Lowest level of a decomino with repulsive and attractive walls

A · B C
D E F G
H I J ·

In the union of these 10 unit squares, a particle has the energy ∫|∇ψ|² + ∮αψ², so that ∂ψ/∂n + αψ = 0 on the boundary. Here α = −2 along the right of CG; and α = 1 on every other wall. Bound the lowest eigenvalue λ, in the continuum, and decide its sign. Also bound s = ∫ψ² over the wall with α = −2, for the normalized ground state.

Bounds are rounded outwards (lower ones down, upper ones up). Gaps and the bounds on s come from the printed numbers.

A constant ψ gives λ ≤ (1×14 − 2×2)/10 = 1. Along a straight run of squares, the energy per unit probability is at least the lowest level of an interval with the same length and end coefficients.

direction | runs | length | α at the ends | level ≥
along x | A | 1 | 1, 1 | 1.7070
along x | BC | 2 | −2, 1 | −4.0018
along x | DEFG | 4 | −2, 1 | −4.0001
along x | HIJ | 3 | 1, 1 | 0.4340
along y | ADH, BFJ | 3 | 1, 1 | 0.4340
along y | CG, EI | 2 | 1, 1 | 0.7401

No square's two runs are cheaper than B's, so slicing gives λ ≥ −3.5678.

From above, try a piecewise bilinear ψ with these corner values:

 0  0  0  1 11
 0  0  0  2 17
 0  0  0  1 11
 0  0  0  0  ·

Summed over A to J, ∫|∇ψ|² = (0 + 16 + 1036 + 0 + 0 + 16 + 1036 + 0 + 0 + 4)/6 = 1054/3 and ∫ψ² = (0 + 28 + 2674 + 0 + 0 + 28 + 2674 + 0 + 0 + 4)/36 = 1352/9. The integral of ψ² is 398 where α = −2 and 268/3 where α = 1. So λ ≤ −123/52 ≤ −2.365.

Hersch's method gives each shared edge its own number p, and adds p∫ψ² over that edge to the energy on one side and −p∫ψ² on the other, which changes nothing in total. Each square then separates into intervals with these Robin coefficients at their ends (α at walls), and λ is at least the lowest square's level. The table gives each interval's two coefficients and its ground state, with rounded constants and coordinates measured within the square, and adds up the exact levels, each rounded down.

square | x ends: ground state | y ends: ground state | level ≥
A | (1, 1): cos(1.31x − 0.65) | (−2.208, 1): cosh(2.23(1−y) + 0.48) | 1.7070 − 4.9623 = −3.2553
B | (1, −1.977): cosh(2.00x + 0.55) | (0.007, 1): cos(0.865y − 0.0081) | −4.0050 + 0.7490 = −3.2560
C | (1.977, −2): cosh(2.00x + 2.6) | (0.004, 1): cos(0.863y − 0.0046) | −4.0018 + 0.7452 = −3.2566
D | (1, −2.146): cosh(2.17x + 0.50) | (0.154, 2.208): sin(1.20(1−y) + 0.50) | −4.6953 + 1.4410 = −3.2543
E | (2.146, −2.13): sinh(2.13x + 2.8) | (0.492, 1): cos(1.13y − 0.41) | −4.5360 + 1.2834 = −3.2526
F | (2.13, −2.121): sinh(2.12x + 3.1) | (2.316, −0.007): sin(1.12y + 0.45) | −4.4981 + 1.2446 = −3.2535
G | (2.121, −2): sinh(2.00x + 1.8) | (1, −0.004): cos(0.857y − 0.86) | −3.9913 + 0.7350 = −3.2563
H | (1, −1.921): cosh(1.95x + 0.57) | (1, −0.154): cos(0.732y − 0.94) | −3.7882 + 0.5353 = −3.2529
I | (1.921, −1.811): sinh(1.81x + 1.7) | (1, −0.492): sin(0.117y + 0.12) | −3.2691 + 0.0136 = −3.2555
J | (1.811, 1): cos(1.48x − 0.89) | (1, −2.316): cosh(2.33y + 0.46) | 2.1901 − 5.4452 = −3.2551

Hence λ ≥ −3.2566, set by C. Subdividing tightens this. Each row below uses the optimal p on its grid for the lower bound, and Rayleigh–Ritz with piecewise biquadratic functions for the upper one. The best trial state's kinetic energy is 4.23. Graded parts grow as 1:3:5:… from both ends.

parts per side | numbers p | functions | lower | upper | gap/kinetic energy | time
1 | 12 | 57 | −3.2563 | −3.1909 | 1.5% | 5 ms
2 equal | 64 | 193 | −3.2553 | −3.2481 | 0.17% | 10 ms
4 graded | 288 | 705 | −3.2543 | −3.2527 | 0.038% | 20 ms
8 graded | 1216 | 2689 | −3.25393 | −3.25370 | 0.0054% | 80 ms
16 graded | 4992 | 10497 | −3.253831 | −3.253788 | 0.0010% | 0.4 s

The attraction pulls λ below zero, which the bilinear trial state is the first to prove.

If α = −2 is changed to β, the old ground state shows that the new level is at most −3.253788 + (β + 2)s.

β | lower | upper | hence
−3 | −8.2585 | −8.2582 | s ≤ 5.01
−2.2 | −4.0953 | −4.0951 | s ≤ 4.21
−1.8 | −2.4922 | −2.4921 | s ≥ 3.80
−1 | −0.24088 | −0.24071 | s ≥ 3.01

The best biquadratic trial state has s = 4.01.